The vertical singlet–triplet gap of 3-chlorothiophene, by partitioning

3-Chlorothiophene, C₄H₃ClS, is the planar ring S–CH–C(Cl)–CH–CH, numbered 1 to 5 in that order, with Cl6 on C3. The ring atoms lie on a circle in the yz plane, with z pointing from its centre to S1 and numbers increasing from +z towards +y, and outside bonds are radial. It has S1–C2 = 1.72, C2–C3 = 1.38, C3–C4 = 1.42, C4–C5 = 1.38, C5–S1 = 1.72, C3–Cl6 = 1.74 and C–H = 1.09 Å. Ĥ is the Coulomb Hamiltonian of 8 π electrons (52 more are frozen) in 6 orbitals: π₁² π₂² π₃² π₄² of Hartree–Fock (RHF) in cc-pVDZ, and the 2 virtual π combinations closest to the STO-3G space. Its rounded integrals define a finite-basis problem, not the continuum one. Energies are in mEh, with totals counted from E(RHF) = −1010.227 Eh. The Fock levels are π₁ −558 (25% on C3), π₂ −478 (66% on Cl6), π₃ −350, π₄ −335 (29% on C2), π₅ 199 and π₆ 333 (38% on C4). Percentages are uncertified weights of orbitals on atoms and, below, of vectors in excitations i → a of the RHF determinant (only the largest are listed). The active orbitals are then relaxed to minimize the mean energy of the two states below (CASSCF), and keep their names.

Bound G = E(triplet) − E(singlet) between the lowest states of each spin in these orbitals (labels in Cs), from growing sets of perturbatively selected configurations. Bounds are rounded outwards. Widths are taken from the printed bounds; other table entries, intermediate steps and diagnostics use unrounded values.

As an exception, the bounds on G come from the printed bounds on the two energies. The Ritz bound U is rounded up.

Each set starts from the heaviest configuration in its spin's lowest state, as found by an untimed diagonalization. The kept configurations give a Ritz bound U, with residual r. Replacing Ĥ's block among the others by anything smaller gives a lower bound, as a small Schur complement. Two choices are a flat floor q, and a scaled diagonal U + κ(D − U), with D each configuration's mean energy. The best q and κ are found from that whole block, and proved by Cholesky factorizations. For small r, the scaled bound is usually about U − e₂/κ, where e₂ = Σr²/(D − U) is the second-order correction.

The singlet (105 ¹A′ states) starts from RHF's occupations. Its largest second-order terms are 9.53 (π₄² → π₅²), 6.50 (π₃ π₄ → π₅ π₆) and 6.19 (π₃² → π₅²). With a residual norm of 183.97 and q = 176, the flat bound is 89.35 − √(86.65² + 183.97²) ≈ −114.1.
kept | ms | U | ‖r‖ | q | flat bound | e₂ | κ | scaled bound | state that limits κ
1 | 6 | 2.7 | 184 | 176 | −114.1 | 46.9 | 0.35 | −93.0 | 18% π₃ → π₅
3 | 5 | −11.8 | 160 | 179 | −103.3 | 30.3 | 0.39 | −77.0 | 21% π₃ → π₅
7 | 5 | −22.7 | 140 | 195 | −95.9 | 22.2 | 0.45 | −68.7 | 22% π₃ → π₅
15 | 5 | −38.1 | 102 | 229 | −76.2 | 9.84 | 0.58 | −55.5 | 39% π₃ → π₅
28 | 6 | −46.4 | 50.7 | 236 | −56.9 | 2.02 | 0.62 | −50.0 | 29% π₃ → π₅
47 | 9 | −48.46 | 23.1 | 272 | −50.56 | 0.396 | 0.72 | −49.07 | 31% π₄ → π₅
With 28 kept, the scaled bound is 1.0 under the uncertified −48.952, and the flat one 7.9. Plain U − e₂ is no bound: with 1 kept it gives −44.2, above that −48.952.

The triplet (105 ³A′ states) starts from π₄ → π₅. Left outside is a state that is 74% π₃ → π₅, too low for a useful κ. With a residual norm of 163.70 and q = 127, the flat bound is 144.26 − √(17.26² + 163.70²) ≈ −20.4.
kept | ms | U | ‖r‖ | q | flat bound | e₂ | κ | scaled bound | state that limits κ
1 | 5 | 161.6 | 164 | 127 | −20.4 | – | – | – | 74% π₃ → π₅
3 | 6 | 145.4 | 164 | 218 | 12.7 | 52.5 | 0.25 | 36.6 | 44% π₃ → π₆
8 | 6 | 124.3 | 148 | 302 | 39.0 | 32.2 | 0.48 | 67.3 | 18% π₁ → π₅
17 | 6 | 106.8 | 115 | 374 | 59.9 | 16.3 | 0.57 | 77.3 | 30% π₃ π₄ → π₅²
28 | 8 | 98.0 | 93.2 | 411 | 68.8 | 9.47 | 0.66 | 82.5 | 28% π₂ π₄ → π₅ π₆
47 | 8 | 89.6 | 48.0 | 538 | 84.0 | 2.25 | 0.70 | 86.1 | 31% π₁ π₂ → π₅ π₆
With 28 kept, the scaled bound is 4.6 under the uncertified 87.093, and the flat one 18. Plain U − e₂ is no bound: with 3 kept it gives 92.9, above that 87.093. Ignoring the signs outside the kept 28, as Gershgorin's discs do, would cut κ from 0.66 to −0.06.

Row by row, with the better lower bound, G lies in [−23.1, 254.6], [48.4, 222.4], [90.0, 193.0], [115.4, 162.3], [128.9, 148.0] and [134.56, 138.67]. The last is [3.66, 3.78] eV, with a width of 3.0% of the uncertified |G| = 136.0 mEh. In this space the singlet is lower, as row 2 is the first to show.